One proton and eight neutrons in the 0g9/2 shell with a delta force: bounds on the lowest I = 7/2, T = 7/2 level

One proton and eight neutrons occupy one j = 9/2 orbit, a finite basis of 20 states, as in the simplest model of ⁸⁹Nb on a ⁸⁰Zr core. In MeV,
H = −2 n₀ − 1.03 n₁ − 0.48 n₂ − 0.45 n₃ − 0.25 n₄ − 0.36 n₅ − 0.15 n₆ − 0.4 n₇ − 0.08 n₈ − 0.73 n₉,
where n_J counts the pairs of angular momentum J = 0, …, 9 (isospin 1 for even J, 0 for odd). The pair energies are those of an attractive contact force, scaled and rounded. Bound E, the lowest of the four levels with total spin I = 7/2 and isospin T = 7/2.

Bounds are rounded outwards (lower ones down, upper ones up), and the certificate's collected terms down. Gaps and percentages come from the printed numbers.

⟨H⟩ depends only on the mean n_J ≥ 0, so minimizing it under any conditions that every state obeys bounds E from below. There are 9·8/2 = 36 pairs, so E ≥ 36·(−2) = −72. Written as a sum over pairs, T² fixes Y = n₀ + n₂ + n₄ + n₆ + n₈ at T(T + 1)/2 + 3·9·7/8 = 63/2. Likewise I² fixes X = 2 n₁ + 6 n₂ + 12 n₃ + 20 n₄ + 30 n₅ + 42 n₆ + 56 n₇ + 72 n₈ + 90 n₉ at I(I + 1) + 9·7·j(j + 1) = 63/4 + 6237/4 = 1575. These sum rules give −35.09, at n₀ = 61/4, n₈ = 65/4 and n₉ = 9/2.

The square of the rank-k multipole operator (k = 2, …, 9) can't be negative. Recoupled into pairs, it is G_k = 9 + 2 Σ R_k(J) n_J ≥ 0, with R_k(J) = −10(−1)^J{9/2 9/2 J; 9/2 9/2 k} (a 6j symbol). The isovector one (k ≥ 1) is G′_k = 27 + 2 (Σ_(J even) − 3 Σ_(J odd)) R_k(J) n_J ≥ 0. The SO(5) quasi-spin Casimir gives n₀ = [(9 − v)(17 − v)/4 + t(t + 1) − 63/4]/10 at seniority v and reduced isospin t. State counting allows (v, t) = (3, 3/2) and (3, 1/2), with n₀ = 9/10 and 3/5, so 3/5 ≤ n₀ ≤ 9/10.

Of these 19 inequalities the minimum violates ten. Each step imposes the violated one that raises the bound most. Only the closest runners-up are named, and bounds come from the unrounded minima.
1. Imposing n₀ ≤ 9/10 gives E ≥ −13.80, at n₀ = 9/10, n₂ = 861/55, n₈ = 822/55 and n₉ = 9/2. In its place, G₅ (which was −29) would give −19.07, G₃ (which was −35) would give −20.81 and G₉ (which was −22) would give −23.05.
2. G₃ = 9 − (6006 n₀ + 4550 n₁ + 2093 n₂ − 555 n₃ − 2429 n₄ − 2709 n₅ − 1120 n₆ + 1568 n₇ + 2940 n₈ − 1764 n₉)/3003 is −15.7 there. Imposing G₃ ≥ 0 gives E ≥ −12.37, at n₀ = 9/10, n₂ ≈ 9.82, n₆ = 449/35, n₈ = 612/77 and n₉ = 9/2. In its place, G₉ (which was −9.9) would give −13.05, G₆ (which was −6.9) would give −13.16 and G′₃ (which was −8.3) would give −13.47.
3. G₉ = 9 − (92378 n₀ − 75582 n₁ + 50388 n₂ − 27132 n₃ + 11628 n₄ − 3876 n₅ + 969 n₆ − 171 n₇ + 19 n₈ − n₉)/46189 is −3.79 there. Imposing G₉ ≥ 0 gives E ≥ −11.94, at n₀ = 9/10, n₁ ≈ 0.935, n₂ ≈ 7.72, n₆ ≈ 14.72, n₈ ≈ 8.16 and n₉ ≈ 3.57. In its place, G′₁ (which was −11) would give −12.02.
4. G₆ = 9 + (858 n₀ + 130 n₁ − 416 n₂ − 160 n₃ + 328 n₄ + 104 n₅ − 365 n₆ + 247 n₇ − 75 n₈ + 9 n₉)/429 is −10.3 there. Imposing G₆ ≥ 0 gives E ≥ −11.92, at n₀ = 9/10, n₁ ≈ 0.935, n₂ ≈ 6.64, n₄ ≈ 5.22, n₆ ≈ 8.04, n₈ ≈ 10.70 and n₉ ≈ 3.57.
Now all 19 hold. For a certificate, subtract the conditions with rounded multipliers, collect terms, and give all 36 pairs the lowest coefficient:
H ≥ H − 1.332 (9/10 − n₀) − 0.04767 G₃ − 0.1133 G₉ − 0.001065 G₆ − 0.8038 (Y − 63/2) − 0.00438 (X − 1575)
≥ 29.5610 − 1.1520 n₀ − 1.1523 n₁ − 1.1523 n₂ − 0.5776 n₃ − 1.1523 n₄ − 0.5442 n₅ − 1.1523 n₆ − 0.6215 n₇ − 1.1523 n₈ − 1.1523 n₉
≥ 29.5610 − 36·1.1523 ≥ −11.93. The unrounded certificate, which isn't printed, proves the stronger −11.92.
Leaving out one group at a time, the linear program falls to −13.52 without seniority, to −12.66 without the odd-rank G_k and to −11.94 without the even-rank G_k, and can spare the G′_k.

Trial states in this sector bound E from above. One of greatest G₂, with n_J ≈ 0.66, 0.32, 4.43, 0.66, 6.14, 0.93, 9.05, 0.92, 11.21, 1.67, gives E ≤ −9.79. The best I = 7/2, T = 7/2 vector in 29 determinants (30 ms), with n_J ≈ 0.79, 0.35, 4.50, 0.45, 5.92, 0.82, 9.00, 1.52, 11.30, 1.36, gives E ≤ −9.92. The best vector's excess of 2.01 MeV over −11.93 comes from the certificate's terms (multiplier times value in the unrounded state), led by 0.5308·1.52 for n₇ (40%), 0.6081·0.818 for n₅ (25%), 0.5747·0.451 for n₃ (13%), 0.1133·1.74 for G₉ (10%) and 1.332·0.113 for (9/10 − n₀) (7%).

For O of the form a†a†a† (T1) or a†a†a (T2), the three-body terms of O†O + OO† ≥ 0 cancel, which leaves 49 matrix conditions on the n_J, of size ≤ 10. Step 4 violates 21, above all T2 at rank 11/2 and isospin 1/2. That one implies −14 n₀ + 76 n₁ − 33 n₂ + 131 n₃ − 11 n₄ + 69 n₅ + 27 n₇ + 21 n₈ − 57 n₉ ≥ 0, where step 4 has −197, and this cut alone gives −11.52. With all 49, a minimum (uncertified) has n_J ≈ 0.90, 0.84, 5.06, 0.42, 6.07, 0.48, 7.87, 0.36, 11.60, 2.40.
conditions | E ≥ | gap | time
sum rules | −35.09 | 1311% | <1 ms
linear program | −11.92 | 104% | 2 ms
+ T1 | −11.42 | 78% | 20 ms
+ T2 | −10.98 | 55% | 60 ms
Gaps to the upper bound are shares of the 1.92 MeV spread of the pair energies. So −10.98 ≤ E ≤ −9.92 MeV, with the lower bound from the T2 row, whose own certificate isn't printed.

For 9 nucleons and I = 7/2, each isospin has its own value of Y, and so its own two lower bounds and upper bound:
T | levels | linear program | + T1, T2 | E ≤
1/2 | 101 | −18.33 | −17.18 | −16.27
3/2 | 81 | −17.29 | −15.96 | −15.04
5/2 | 26 | −15.38 | −13.91 | −13.03
7/2 | 4 | −11.92 | −10.98 | −9.92
This proves that T = 1/2 lies lowest, by at least 0.31 MeV.